A waveguide of width 4 with three bulges

x | 0 | 6 | 8 | 12 | 14 | 17 | 21 | 24 | 26
ceiling | 4 | 4 | 2 | 0 | 1 | −1 | −1 | −2 | −1
floor | 0 | −2 | −3 | −3 | −5 | −5 | −6 | −6 | −5

Two hard walls run straight between these heights, and level beyond them. Bound the eigenvalues λₙ of −∇² below the continuum.

Bounds are rounded outwards (lower ones down, upper ones up), and all levels with the potential V are rounded down. Gaps and percentages come from the printed numbers.

The continuum's edge is π²/16 = 0.6168503. A cross-section of width w costs at least V = π²/w², so the lowest level of −f″ + Vf is a lower bound. Trial states f(x) times the local transverse ground state instead see W = V + (π²(a² + ab + b²)/3 + (a − b)²/4)/w², where a and b are the floor's and ceiling's slopes. So every level of −f″ + Wf is an upper bound (Born–Huang).

x | w | a, b | Ww²
0 to 6 | 4 to 6 | −1/3, 0 | 28π²/27 + 1/36 = 10.26
6 to 8 | 6 to 5 | −1/2, −1 | 19π²/12 + 1/16 = 15.69
8 to 12 | 5 to 3 | 0, −1/2 | 13π²/12 + 1/16 = 10.75
12 to 14 | 3 to 6 | −1, 1/2 | 5π²/4 + 9/16 = 12.90
14 to 17 | 6 to 4 | 0, −2/3 | 31π²/27 + 1/9 = 11.44
17 to 21 | 4 to 5 | −1/4, 0 | 49π²/48 + 1/64 = 10.09
21 to 24 | 5 to 4 | 0, −1/3 | 28π²/27 + 1/36 = 10.26
24 to 26 | 4 | 1/2, 1/2 | 5π²/4 = 12.34

At the energy edge − κ², the solution that decays on the left starts with f′/f = κ. By Sturm, a level lies lower exactly if f has a node or ends with f′/f < −κ. In unit steps, integrate with each step's least V at κ = 0.48, and with its largest W at κ = 0.33. The integration carries unrounded values.

to x | w there | least V | f′/f | largest W | f′/f
1 | 13/3 | 0.526 | 0.420 | 0.641 | 0.348
2 | 14/3 | 0.453 | 0.344 | 0.547 | 0.287
3 | 5 | 0.395 | 0.262 | 0.471 | 0.194
4 | 16/3 | 0.347 | 0.176 | 0.411 | 0.078
5 | 17/3 | 0.307 | 0.080 | 0.361 | −0.071
6 | 6 | 0.274 | −0.034 | 0.320 | −0.295
7 | 11/2 | 0.274 | −0.156 | 0.519 | −0.403
8 | 5 | 0.326 | −0.259 | 0.628 | −0.470
9 | 9/2 | 0.395 | −0.337 | 0.531 | −0.838
10 | 4 | 0.487 | −0.356 | 0.672 | −3.323
11 | 7/2 | 0.617 | −0.212 | 0.878 | node
12 | 3 | 0.806 | 0.193 | 1.195 | –
13 | 9/2 | 0.487 | 0.245 | 1.433 | –
14 | 6 | 0.274 | 0.102 | 0.637 | –
15 | 16/3 | 0.274 | −0.013 | 0.402 | –
16 | 14/3 | 0.347 | −0.054 | 0.525 | –
17 | 4 | 0.453 | 0.012 | 0.715 | –
18 | 17/4 | 0.546 | 0.162 | 0.631 | –
19 | 9/2 | 0.487 | 0.225 | 0.559 | –
20 | 19/4 | 0.437 | 0.225 | 0.498 | –
21 | 5 | 0.395 | 0.191 | 0.447 | –
22 | 14/3 | 0.395 | 0.167 | 0.471 | –
23 | 13/3 | 0.453 | 0.200 | 0.547 | –
24 | 4 | 0.526 | 0.279 | 0.641 | –
25 | 4 | 0.617 | 0.392 | 0.771 | –
26 | 4 | 0.617 | 0.444 | 0.771 | –

The first ends above −0.48 with no node, so no level is below 0.3864. The second has a node, so λ₁ ≤ 0.5080. These and finer steps give these levels, where with V only the first is a bound:

step | levels with V | with W
1 | 0.3886, 0.4497, 0.5430, 0.5949 | 0.5040, 0.5836
1/4 | 0.4078, 0.4881, 0.5729, 0.61181 | 0.4789, 0.5519
1/32 | 0.4138, 0.4995, 0.5831, 0.61530 | 0.4722, 0.5424

Cutting off a lead 1.5 widths down with a Robin wall of coefficient κ leaves a tail that costs at least its threshold minus κ². So λₙ is at least the smaller of that and the cut region's n-th level, which finite elements bound by Lehmann–Goerisch. The same functions, with tails that decay at the rate κ, give upper bounds. Binding is the edge minus the upper bound.

n | κ | lower | upper | binding/edge | gap/binding
1 | 0.3911 | 0.463788 | 0.463789 | 24.8% | 0.00065%
2 | 0.288 | 0.533846 | 0.533850 | 13.5% | 0.0048%

Neumann cuts at x = 0 and 26 leave level 3 at or above 0.6221, so exactly two levels lie below the edge. Of the binding energies of the first two, in steps of 1/32, V gives 133% and 141%, and W gives 95% and 90%. The stepped V also has two spurious levels.